Ground-state bootstrap of coupled anharmonic modes

On the whole of ℝ², with ħ = 1, H = ½(p_x² + p_y²) + V and
  V = x⁴ + 0.25y⁴ + 0.1x − 0.5xy.
Bound the ground energy E₀ on both sides.

Bounds, including derived ones, are rounded outwards (lower ones down, upper ones up). Widths, growth factors and percentages come from the printed numbers, and keep two significant digits.

The partial derivatives of V are
  V_x = 4x³ − 0.5y + 0.1
  V_y = y³ − 0.5x
Stationarity, ⟨[H, O]⟩ = 0, gives
  O = xp_x: ⟨p_x²⟩ = 4⟨x⁴⟩ − 0.5⟨xy⟩ + 0.1⟨x⟩
  O = yp_y: ⟨p_y²⟩ = ⟨y⁴⟩ − 0.5⟨xy⟩
  O = p_x: 4⟨x³⟩ − 0.5⟨y⟩ + 0.1 = 0
  O = p_y: ⟨y³⟩ − 0.5⟨x⟩ = 0
So E₀ = ⟨ε⟩, with ε = 3x⁴ + 0.75y⁴ − xy + 0.15x.

Every state has ⟨O†O⟩ ≥ 0, and the ground state also has ⟨O†[H, O]⟩ ≥ 0, as O cannot lower its energy. For O = ∂_x + W, with a polynomial W, these are ⟨P⟩ ≥ 0 and ⟨N⟩ ≥ 0, where
  P = xV_x + W² − W_x, N = ½V_xx − 2WV_x + 0.5|∇W|², and likewise in the other variables.

From below:
  O = ∂_x + 0.1 + 1.3x − 0.2y − 0.1x²: P₁ = 4.01x⁴ − 0.26x³ + 0.04x²y + 1.67x² − 1.02xy + 0.04y² + 0.56x − 0.04y − 1.29
  O = ∂_y − 0.2x + 0.8y: P₂ = y⁴ + 0.04x² − 0.82xy + 0.64y² − 0.8
  ε − 0.5P₁ − 0.5P₂ = 0.995x⁴ + 0.25y⁴ + 0.13x³ − 0.02x²y − 0.855x² − 0.08xy − 0.34y² − 0.13x + 0.02y + 1.045
This equals 0.65 + vᵀGv, where the positive pivots of G's Gaussian elimination show that it is a sum of squares:
  v = (y², x², y, x, 1), G = [0.25, 0, 0, 0, −0.18; 0, 0.995, −0.01, 0.065, −0.48; 0, −0.01, 0.02, −0.04, 0.01; 0, 0.065, −0.04, 0.105, −0.065; −0.18, −0.48, 0.01, −0.065, 0.395], pivots ≈ 0.25, 1.0, 0.020, 0.023, 0.0086
Hence E₀ ≥ 0.65.

From above:
  O = ∂_x + 2.7x: N₃ = −21.6x⁴ + 6x² + 2.7xy − 0.54x + 3.645
  O = ∂_y + 1.7y: N₄ = −3.4y⁴ + 1.7xy + 1.5y² + 1.445
  −ε − 0.2N₃ − 0.3N₄ = 1.32x⁴ + 0.27y⁴ − 1.2x² − 0.05xy − 0.45y² − 0.042x − 1.1625
This equals −1.7 + vᵀGv:
  v = (y², xy, x², x, 1), G = [0.27, 0, −0.02, 0, −0.225; 0, 0.04, 0, 0, −0.025; −0.02, 0, 1.32, 0, −0.62; 0, 0, 0, 0.04, −0.021; −0.225, −0.025, −0.62, −0.021, 0.5375], pivots ≈ 0.27, 0.040, 1.3, 0.040, 0.016
Hence E₀ ≤ 1.7.

Give weight 1 to x and y and weight 2 to each momentum. Both conditions, for all O up to a total weight, and stationarity, for products of two such O, form a semidefinite program in the moments. Its least and greatest ⟨H⟩ bound E₀, and its duals are checked exactly. The width between the bounds is relative to the zero-point energy, E₀ − min V ≈ 1.18.

constraints | free moments | lower | upper | width | seconds
⟨V⟩ with position moments only | 14 | −0.1070 | none | — | 0.01
weight 2, without ⟨O†[H, O]⟩ ≥ 0 | 11 | 0.737 | none | — | 0.02
weight 2 (8 operators) | 17 | 0.737 | 1.594 | 0.73 | 0.03
weight 3 (16 operators) | 35 | 1.0716 | 1.117 | 0.038 | 0.1
weight 4 (30 operators) | 52 | 1.075261 | 1.07602 | 6.4×10⁻⁴ | 0.4
weight 5 (50 operators) | 85 | 1.07527896 | 1.0752802 | 1.1×10⁻⁶ | 2
weight 6 (80 operators) | 115 | 1.07527900 | 1.07527901 | 8.5×10⁻⁹ | 10

Trial states give E₀ ≤ 1.088 (Hartree product) and E₀ ≤ 1.07527901 (44 oscillator states a variable). The bootstrap's upper bound passes the first at weight 4.

With constraints left out at weight 4, each bound's distance from the opposite end of the best interval, [1.07527900, 1.07527901], grows by the factor in brackets:

restriction | lower | upper
no product of two momenta | 1.07513 (×8.3) | 1.07609 (×1.1)
⟨O†O⟩ only without momenta | 0.810 (×15000) | 1.177 (×140)
⟨O†[H, O]⟩ ≥ 0 only to weight 3, stationarity kept | 1.0717 (×200) | 1.117 (×56)
⟨O†O⟩ only to weight 3 | 1.0720 (×180) | 1.090 (×20)
no O of weight 4 acts on x | 1.0730 (×130) | 1.100 (×33)

The same constraints bound other means. The further columns are uncertified.

mean of | certified at weight 4 | a loose optimum at weight 2, without ⟨O†[H, O]⟩ ≥ 0 | Hartree product state
x | [−0.03566, −0.03489] | −0.020 | −0.036
y | [−0.0152, −0.0140] | −0.0050 | −0.015
x² | [0.29211, 0.29296] | 0.42 | 0.29
y² | [0.4647, 0.4665] | 0.68 | 0.46
xy | [0.04743, 0.04812] | 0.13 | 0.00053
x⁴ | [0.23025, 0.23046] | 0.18 | 0.22
p_x² | [0.89369, 0.89431] | 0.64 | 0.89

The covariance of x and y is in [0.04688, 0.04764], so they are correlated. The variance of x is at least 0.29, so the dipole sum rule makes its polarizability at least 4 × 0.29² ≥ 0.336. A Gaussian with variances 0.27 and 0.44, centred at (−0.03, −0.01), gives E₀ ≤ 1.1094, above the best upper bound by 2.9% of the zero-point energy.